Cutting hexadecaoctaene into fragments: lower bounds in the Hubbard model

The molecule is C₁₆H₁₈, with the SMILES C=CC=CC=CC=CC=CC=CC=CC=C. Its 16 carbons, numbered in that order, have one π orbital each, and the 15 bonds are 1–2–…–16. The Hamiltonian is H = −t Σ hᵢⱼ + U Σ nᵢ↑nᵢ↓, where hᵢⱼ = Σσ (c†ᵢσ cⱼσ + h.c.) hops along a bond. Here t = 1 and U = 8, so energies are in units of t.

We bound E₀, the lowest energy of this finite lattice model with 16 π electrons, using interacting pieces of at most four atoms.

Bounds are rounded outwards (lower ones down, upper ones up). Gaps and percentages come from the printed numbers.

From above, the best determinant found, which breaks spin symmetry with |n↑ − n↓| up to 0.97, gives −3.695 and a matrix-product state of bond dimension 200 gives E₀ ≤ −5.037, with a hopping energy of −9.54. For a lower bound, put xᵢ = nᵢ − 1 and qᵢ = xᵢ²/2. Since Σxᵢ = 0, the on-site terms equal 8Σqᵢ. If H is cut into pieces, E₀ is at least the sum of their lowest eigenvalues, each taken over all electron numbers N and spins S (Anderson's bound).

Start with the bonds. Each term is shared equally among those of the 15 pieces that contain it. Like pieces share a row.

piece | how many | N, S | energy ≥
−h₁₂ + 8q₁ + 4q₂ | 2 | 2, 0 | −0.60556
−h₂₃ + 4(q₂ + q₃) | 13 | 2, 0 | −0.82843

So E₀ ≥ −2×0.60556 − 13×0.82843 = −11.98071. The pieces' ground states disagree: ⟨q₂⟩ is 0.042 in {1, 2} but 0.073 in {2, 3} (the symmetry-averaged trial state has 0.038). Moving a little of a term to the piece where it contributes the higher energy raises the sum.

The next table tunes the shares, then adds a free-electron piece that spans the whole graph (its minimum is −Σ|one-electron levels|), and then lets overlapping pieces trade terms Sᵢ·Sⱼ, xᵢxⱼ and longer hops that cancel in the sum. A piece that lies inside a larger one is dropped.

pieces | how many | atoms in each | equal | tuned | free piece | trades | gap/hopping energy | seconds
bonds | 15 | 2 | −11.981 | −11.864 | −11.791 | −11.791 | 71% | 0.6
stars (an atom and its neighbours) | 14 | 3 | −7.302 | −6.049 | −6.049 | −6.001 | 10% | 2.2
connected sets of four | 13 | 4 | −7.060 | −5.557 | −5.557 | −5.534 | 5.2% | 4.4

For the connected sets of four, the three steps remove 74%, 0% and 1% of the equal shares' gap.

Here is a whole certificate on the connected sets of four, with the shares from the column “tuned” rounded. Copies are images under the twofold symmetry of H. A piece's slack is its mean in the symmetry-averaged trial state less its bound.

piece | copies | N, S | energy ≥ | slack
−(h₁₂ + h₂₃) − 0.41h₃₄ + 8(q₁ + q₂) + 6.96q₃ − 0.22q₄ | 2 | 3, 1/2 or 5, 1/2 | −0.889 | 0.033
−0.01h₃₄ + 0.03q₃ + 0.05q₄ | 2 | 2, 0 | −0.009 | 0.005
−0.58h₃₄ − 0.93h₄₅ − 0.38h₅₆ + 1.01q₃ + 8.2q₄ + 6.31q₅ − 0.18q₆ | 2 | 3, 1/2 or 5, 1/2 | −0.704 | 0.085
−0.07h₄₅ − 0.17h₅₆ − 0.1h₆₇ − 0.03q₄ + 1.16q₅ + 1.52q₆ + 0.14q₇ | 2 | 4, 0 | −0.125 | 0.016
−0.45h₅₆ − 0.76h₆₇ − 0.34h₇₈ + 0.53q₅ + 6.5q₆ + 5.38q₇ + 0.02q₈ | 2 | 4, 0 | −0.583 | 0.072
−0.14h₆₇ − 0.29h₇₈ − 0.13h₈₉ + 0.16q₆ + 2.21q₇ + 2.2q₈ + 0.03q₉ | 2 | 4, 0 | −0.206 | 0.025
−0.37(h₇₈ + h₉,₁₀) − 0.74h₈₉ + 0.27(q₇ + q₁₀) + 5.75(q₈ + q₉) | 1 | 4, 0 | −0.548 | 0.070

So E₀ ≥ −2×0.889 − 2×0.009 − 2×0.704 − 2×0.125 − 2×0.583 − 2×0.206 − 0.548 = −5.580. The slacks of all copies add up to 0.542, which is this certificate's gap up to rounding, and 31% of that lies in the piece on {3, 4, 5, 6} and its image. The best entry in the table of all the cuts gives −5.534 ≤ E₀ ≤ −5.037.